16 free fermions in a floor plan of twelve rectangles

· A B · ·
· C D · ·
· E F G ·
H I J K L

The lettered columns are 2, 1, 3, 1 and 1 wide, and the rows, from the top, 1, 2, 3 and 2 high. Spinless fermions fill the lowest 16 levels λₙ of the continuum −∇² in their union, which has hard walls. Bound each level and the total energy. Is Weyl's two-term formula a bound?

Bounds are rounded outwards (lower ones down, upper ones up). Gaps and percentages come from the printed numbers.

With area 43, the Li–Yau bound on the sum is 2π×16²/43 ≥ 37.40. Cutting the region into rectangles, and freeing each side that isn't entirely wall, lowers every level. A rectangle's levels are π² times the sum of (half-waves/length)² along x and y:

piece | size | hard on | levels/π²
ABCD | 4×3 | left, right, top | (1/4)² + (1/6)² = 13/144; (1/2)² + (1/6)² = 5/18; (1/4)² + (1/2)² = 5/16; (1/2)² + (1/2)² = 1/2; too high: (3/4)² + (1/6)² = 85/144
EFG | 5×3 | left, right | (1/5)² + 0 = 1/25; (1/5)² + (1/3)² = 34/225; (2/5)² + 0 = 4/25; (2/5)² + (1/3)² = 61/225; (3/5)² + 0 = 9/25; (3/5)² + (1/3)² = 106/225; (1/5)² + (2/3)² = 109/225; too high: (2/5)² + (2/3)² = 136/225
HIJKL | 8×2 | left, right, bottom | (1/8)² + (1/4)² = 5/64; (1/4)² + (1/4)² = 1/8; (3/8)² + (1/4)² = 13/64; (1/2)² + (1/4)² = 5/16; (5/8)² + (1/4)² = 29/64; too high: (1/8)² + (3/4)² = 37/64

Hard partitions raise every level:

piece | size | levels/π²
ABCDEFIJ | 4×8 | (1/4)² + (1/8)² = 5/64; (1/4)² + (1/4)² = 1/8; (1/4)² + (3/8)² = 13/64; (1/2)² + (1/8)² = 17/64; (1/4)² + (1/2)² = 5/16; (1/2)² + (1/4)² = 5/16; (1/2)² + (3/8)² = 25/64; (1/4)² + (5/8)² = 29/64; (1/2)² + (1/2)² = 1/2; (3/4)² + (1/8)² = 37/64; (1/4)² + (3/4)² = 5/8; (3/4)² + (1/4)² = 5/8; (1/2)² + (5/8)² = 41/64; (3/4)² + (3/8)² = 45/64; too high: (1/2)² + (3/4)² = 13/16
G | 1×3 | too high: 1 + (1/3)² = 10/9
H, KL | 2×2 | (1/2)² + (1/2)² = 1/2; too high: (1/2)² + 1 = 5/4

Crouzeix–Raviart levels μₙ on triangles of diameter at most h give 1/λₙ ≤ 1/μₙ + (0.1893h)² (Liu). This proves λ₁₈ ≥ 6.87, which lets the Lehmann–Goerisch method turn 17 piecewise polynomial Ritz functions into lower bounds. Level by level, there are four lower bounds and two upper ones:

n | ≥ cut | ≥ enclosing 8×8 box | ≥ Liu | ≥ Lehmann | ≤ Ritz | ≤ partitioned
1 | 0.394 | 0.308 | 0.606 | 0.60942 | 0.60943 | 0.772
2 | 0.771 | 0.771 | 1.094 | 1.09978 | 1.09979 | 1.234
3 | 0.891 | 0.771 | 1.742 | 1.76036 | 1.76038 | 2.005
4 | 1.233 | 1.233 | 1.808 | 1.82054 | 1.82055 | 2.622
5 | 1.491 | 1.542 | 2.461 | 2.48849 | 2.48851 | 3.085
6 | 1.579 | 1.542 | 2.824 | 2.85582 | 2.85584 | 3.085
7 | 2.004 | 2.004 | 3.069 | 3.10270 | 3.10272 | 3.856
8 | 2.675 | 2.004 | 3.281 | 3.32315 | 3.32318 | 4.473
9 | 2.741 | 2.621 | 3.892 | 3.94989 | 3.94993 | 4.935
10 | 3.084 | 2.621 | 4.073 | 4.12621 | 4.12625 | 4.935
11 | 3.084 | 2.775 | 4.321 | 4.38070 | 4.38076 | 4.935
12 | 3.553 | 3.084 | 4.741 | 4.82523 | 4.82534 | 5.706
13 | 4.472 | 3.084 | 5.151 | 5.24376 | 5.24392 | 6.169
14 | 4.649 | 3.855 | 5.744 | 5.86537 | 5.86600 | 6.169
15 | 4.781 | 3.855 | 5.856 | 5.96709 | 5.96789 | 6.323
16 | 4.934 | 4.009 | 5.987 | 6.10087 | 6.10195 | 6.940

Below, bracketing sums the cut and partitioned columns, and the finer Liu row and the last row sum theirs. The other rows are separate runs. Rows with a polynomial degree use Lehmann–Goerisch and Ritz, on meshes that are plain or graded towards the re-entrant corners. Liu's totals are compared with the last upper bound.

method | size | total ≥ | total ≤ | gap/upper | time
bracketing | 3 and 4 pieces | 42.3 | 67.3 | 37% | –
Liu, h = 1.0 | 398 edges | 46.82 | – | 19% | 40 ms
Liu, h = 0.25 | 6632 edges | 56.65 | – | 1.5% | 0.7 s
degree 2 | 119 functions | no bound, as Ritz value 17 is 7.237 | 60.98 | – | 6 ms
degree 3 | 283 functions | 55.3 | 57.9 | 4.5% | 20 ms
degree 3, graded | 589 functions | 56.1 | 57.8 | 2.9% | 40 ms
degree 5, graded | 2561 functions | 57.5193 | 57.5225 | 0.0056% | 0.1 s

With perimeter 32, Weyl's (43λ − 32√λ)/(4π) = n − 1/2 gives 0.820, 1.28, 1.70, 2.10, 2.49, 2.87, 3.24, 3.60, 3.97, 4.32, 4.68, 5.03, 5.38, 5.73, 6.07, 6.41. It is over 0.6% too high for n = 1, 2, 4, 7, 8, 10, 11, 12, 13, 15 and 16 and over 0.6% too low for n = 3 and 14, so it bounds the levels from neither side. Its total is 59.7.